A strict-correlation bound on the ground state of four electrons hopping on 12 sites of a honeycomb lattice

A finite lattice model has four spin-polarized electrons, at most one per site. Along two unit vectors at 60°, the sites are A (5,0), B (3,1), C (4,1), D (1,2), E (2,2), F (4,2), G (5,2), H (0,3), J (2,3), K (3,3), L (0,4), M (3,4):

         A
      B C
   D E   F G
  H   J K
   L     M

The Coulomb pair energy 36/r is rounded to w = 36, 21, 18, 14, 12, 10, 10, 9, 8, 8 at squared distances r² = 1, 3, 4, 7, 9, 12, 13, 16, 19, 21. With n_i counting the particles on site i, the Hamiltonian is Ĥ = T + W, where W is the total repulsion and T hops with amplitude −t = −5 along the bonds AC, BC, BE, CF, DE, DH, EJ, FG, FK, HL, JK, KM. E₀ is its lowest eigenvalue.

Bounds are rounded outwards (lower ones down, upper ones up). Gaps come from the printed numbers.

The pair energies are
   B  C  D  E  F  G  H  J  K  L  M
A 21 36 10 14 21 18  8 12 14  8 10
B    36 21 36 21 14 14 21 18 12 12
C       14 21 36 21 10 18 21 10 14
D          36 12  9 36 21 14 21 10
E             18 12 21 36 21 18 14
F                36 10 21 36 10 21
G                    8 14 21  8 18
H                      18 12 36 10
J                         36 21 21
K                            14 36
L                               12

Upper bounds. Without hopping, the best configuration (list of occupied sites) is ADLM, with repulsion 10 + 8 + 10 + 21 + 10 + 12 = 71, so E₀ ≤ 71. A trial vector from diagonalizing 495 states gives E₀ ≤ 57.68, with ⟨n⟩ = A 0.84, B 0.21, C 0.13, D 0.31, E 0.40, F 0.05, G 0.06, H 0.38, J 0.07, K 0.15, L 0.61, M 0.78 (rounding makes them total 3.99). Gaps are relative to the 13.32 that hopping gains.

Lower bounds. For any potential u, Ĥ = (T + Σ u_i n_i) + (W − Σ u_i n_i). The first part describes free fermions, and is at least the sum of its lowest filled levels, which are rounded down here. The second is classical, and is at least its minimum over the 495 configurations.
1. Take u = 0. The filled levels sum to −11.63 − 8.67 − 7.08 − 5.74 = −33.12. The classical minimum is 71, at ADLM. So E₀ ≥ 37.88 (gap 149%).
2. Take the mean field of the trial occupations, Σ_{j≠i} w_ij ⟨n_j⟩, rounded and shifted: u = (0, 32, 40, 29, 31, 34, 17, 25, 42, 39, 13, 3). The filled levels sum to −0.64 + 2.29 + 10.99 + 15.48 = 28.12. The classical minimum is 89 − 124 = −35, at CGHJ. So E₀ ≥ −6.88 (gap 485%).
3. Maximize over u, which is Kohn–Sham theory with the strictly correlated functional, and round: u = (0, 7, 11, 3, 9, 12, 1, 1, 9, 11, 0, 0). The filled levels sum to −6.40 − 3.78 − 2.31 − 1.08 = −13.57. The classical minimum is 75 − 8 = 67, at ABHM (tied with 10 others). So E₀ ≥ 53.43 (gap 32%).

Before u is rounded, mixtures of the free ground states and of the classical minima share one density, A 0.63, B 0.17, C 0.20, D 0.40, E 0.29, F 0.13, G 0.28, H 0.47, J 0.11, K 0.19, L 0.53, M 0.59 (uncertified; rounding makes them total 3.99). The determinant of the filled levels is itself a trial state, with energy at most 60.9. The gap of 4.25 has two sources: the trial vector lies 1.77 above step 3's sum of levels and 2.48 above its classical minimum. Eight of the vector's likeliest configurations are
configuration | repulsion W | Σu | W − Σu above its minimum | probability
AELM | 14 + 8 + 10 + 18 + 14 + 12 = 76 | 9 | 0 | 0.150
ADLM | 10 + 8 + 10 + 21 + 10 + 12 = 71 | 3 | 1 | 0.143
AEHM | 14 + 8 + 10 + 21 + 14 + 10 = 77 | 10 | 0 | 0.117
ABHM | 21 + 8 + 10 + 14 + 12 + 10 = 75 | 8 | 0 | 0.071
ABLM | 21 + 8 + 10 + 12 + 12 + 12 = 75 | 7 | 1 | 0.066
ADKL | 10 + 14 + 8 + 14 + 21 + 14 = 81 | 14 | 0 | 0.035
CDLM | 14 + 10 + 14 + 21 + 10 + 12 = 81 | 14 | 0 | 0.032
ADHM | 10 + 8 + 10 + 36 + 10 + 10 = 84 | 4 | 13 | 0.028

Changing the hopping, with u optimized anew and each gap relative to that hopping's gain:
t | E₀ ≥, with u = 0 | E₀ ≥, best u | E₀ ≤ | gap
1 | 64.3 | 69.59 | 70.44 | 152%
2 | 57.7 | 66.89 | 68.68 | 77%
5 | 37.8 | 53.43 | 57.68 | 32%
8 | 18.0 | 36.66 | 42.53 | 21%
20 | −61.4 | −38.14 | −29.94 | 8.1%
80 | −458.5 | −431.94 | −422.47 | 1.9%